Which solvable potential comes closest to a potential that changes its power?

In the continuum in three dimensions, H = −∇² + V(r) (ħ = 1, mass ½), with V(r) = 0.5(1 + r²)^(3/2). With n radial nodes, bound the levels (n = 0, ℓ = 0), (n = 0, ℓ = 1), (n = 1, ℓ = 1) and (n = 2, ℓ = 0) by pointwise comparison with solvable potentials. Errors, in brackets, are relative to the kinetic energy.

Bounds are rounded outwards (lower ones down, upper ones up). Errors and the gap come from the printed numbers.

Let U be V plus the centrifugal term. If U − W ≥ c everywhere, min–max puts each level above c plus W's level, and U − W ≤ c puts it below. Each c is proved in interval arithmetic, for rounded parameters. Only some of the forms tried are listed. On each side the last is the best, leaving aside any that barely improves on a simpler one. Errors are measured from the middle of the node count's interval.

For n = 0, ℓ = 0, U = 0.5(1 + r²)^(3/2), and a validated node count gives 3.599 < E < 3.600, with a kinetic energy near 1.71.
- The Coulomb form, W = s(s − 1)/r² − b/r, has the level −b²/(2n + 2s)². With s = 1 and b = 2.03: W = −2.03/r and U − W ≥ 3.443, tightest at r ≈ 0.99. Adding −(2.03/2)² ≈ −1.030 gives E ≥ 2.41 (70%).
- The oscillator form, W = s(s − 1)/r² + b²r², has the level b(4n + 2s + 1). With s = 1 and b = 1.08: W = 1.1664r² and U − W ≥ 0.226, tightest at r ≈ 1.2. Adding 1.08·3 ≈ 3.240 gives E ≥ 3.46 (8.2%).
- From below, the search found no gain from moving s away from 1 in the Coulomb and oscillator forms.
- The trigonometric Rosen–Morse form, W = s(s − 1)α²/sin²(αr) − bα cot(αr), has the level −b²/(2n + 2s)² + α²(n + s)² inside a wall at π/α. With α = 1.2, s = 1.44 and b = 2.02: W = 0.912384/sin²(1.2r) − 2.424 cot(1.2r) and U − W ≤ 1.461, tightest at r ≈ 0.61 and 1.7. Adding 1.728² − (2.02/2.88)² ≈ 2.494 gives E ≤ 3.96 (21%).
The gap is 29%. This is how far the two best curves lie from U:
r | 0.29 | 0.6 | 1 | 1.5 | 2
probability inside r | 2% | 15% | 47% | 84% | 98%
oscillator, below | 0.240 | 0.147 | 0.022 | 0.079 | 0.699
trigonometric Rosen–Morse, above | 2.060 | 0.003 | 0.155 | 0.059 | 0.517

For n = 0, ℓ = 1, U = 0.5(1 + r²)^(3/2) + 2/r², and a validated node count gives 5.876 < E < 5.877, with a kinetic energy near 3.01.
- Oscillator, with s = 2 and b = 1.15: W = 2/r² + 1.3225r² and U − W ≥ −0.049, tightest at r ≈ 1.4. Adding 1.15·5 ≈ 5.750 gives E ≥ 5.70 (5.9%).
- Trigonometric Rosen–Morse, with α = 0.95, s = 2.54 and b = 4.07: W = 3.530219/sin²(0.95r) − 3.8665 cot(0.95r) and U − W ≤ 0.851, tightest at r ≈ 0.93 and 1.9. Adding 2.413² − (4.07/5.08)² ≈ 5.181 gives E ≤ 6.04 (5.4%).

For n = 1, ℓ = 1, U = 0.5(1 + r²)^(3/2) + 2/r², and a validated node count gives 11.068 < E < 11.069, with a kinetic energy near 6.04.
- Oscillator, with s = 2 and b = 1.27: W = 2/r² + 1.6129r² and U − W ≥ −0.874, tightest at r ≈ 1.9. Adding 1.27·9 ≈ 11.430 gives E ≥ 10.55 (8.6%).
- Trigonometric Rosen–Morse, with α = 0.86, s = 2.65 and b = 5.84: W = 3.233901/sin²(0.86r) − 5.0224 cot(0.86r) and U − W ≤ 2.275, tightest at r ≈ 0.78 and 2.4. Adding 3.139² − (5.84/7.3)² ≈ 9.213 gives E ≤ 11.49 (7.0%).

For n = 2, ℓ = 0, U = 0.5(1 + r²)^(3/2), and a validated node count gives 13.878 < E < 13.879, with a kinetic energy near 7.70.
- Oscillator, with s = 1 and b = 1.31: W = 1.7161r² and U − W ≥ −1.279, tightest at r ≈ 2.1. Adding 1.31·11 ≈ 14.410 gives E ≥ 13.13 (9.7%).
- Trigonometric Rosen–Morse, with α = 0.91, s = 1.69 and b = 4.71: W = 0.96564741/sin²(0.91r) − 4.2861 cot(0.91r) and U − W ≤ 4.483, tightest at r ≈ 0.48 and 2.6. Adding 3.3579² − (4.71/7.38)² ≈ 10.868 gives E ≤ 15.36 (19%).

By these comparisons, the step from (n = 1, ℓ = 1) up to (n = 2, ℓ = 0) is between 1.6 and 4.9, which proves their order.